Two proposed lower bounds for La⁴⁷⁺

In atomic units and in the continuum, ten electrons around a fixed charge 57 have H = Σ (pᵢ²/2 − 57/rᵢ) + Σ 1/rᵢⱼ, with 45 pairs. E is the lowest energy.
Test these claims.
(a) Bazley's projection gives a pair a repulsion of at least 912/35, from ⟨r₁₂⟩ = 35/912. With 45 pairs added to the bare shells, E ≥ −(3249/2)·(2 + 8/4) + 45·912/35.
(b) The shells hold 2, 8. Drop the repulsion within each shell, and let the lower shells screen the nucleus: E ≥ −2·57²/2 − 8·55²/8.

Final and intermediate bounds are rounded outwards (lower ones down, upper ones up). The gap comes from the printed bounds.

1. A trial state. For this bound, take the filling 1s² 2p⁶ 2s², which needn't be the atom's own. Average over determinants and drop exchange. By Newton's theorem each pair repels by at most ⟨1/r⟩ of its later member, so each subshell sees a point charge Z* and can be hydrogenic. Within a nodeless one there is a further factor 1 − C(4n, 2n)/16ⁿ, at most 5/8 for 1s and 0.73 for 2p. Some combination of hydrogenic 1s and 2s is orthogonal to the 1s already chosen, and serves as 2s with energy at most −Z*²/8.
1s²: Z* = 57 − 5/16 = 56.6875, energy −2·56.6875²/2 ≤ −3213.4
2p⁶: Z* = 57 − 2 − 2.5·0.73 = 53.175, energy −6·53.175²/8 ≤ −2120.6
2s²: Z* = 57 − 8 − 0.5 = 48.5, energy −2·48.5²/8 ≤ −588.0
The sum gives E ≤ −5922.

2. A bound that holds. Without repulsion the levels −3249/(2n²) fill as 2, 8, so E ≥ −(3249/2)·(2 + 8/4) = −6498.

3. The claims.
(a) comes to −5325.5 (rounded down), and is false: the trial state lies at least 596.5 below it. The projection only counts pairs with both electrons in 1s, and at most one of the 45 is there.
(b) comes to −6274, which the bounds here don't decide. The argument fails. A point charge at the nucleus can repel more than the electron that it stands for: 1/r₁₂ ≥ 1/r₂ fails whenever electron 1 is on the far side.

Result: −6498 ≤ E ≤ −5922. The gap is 9.7% of the trial state's total binding, 5922.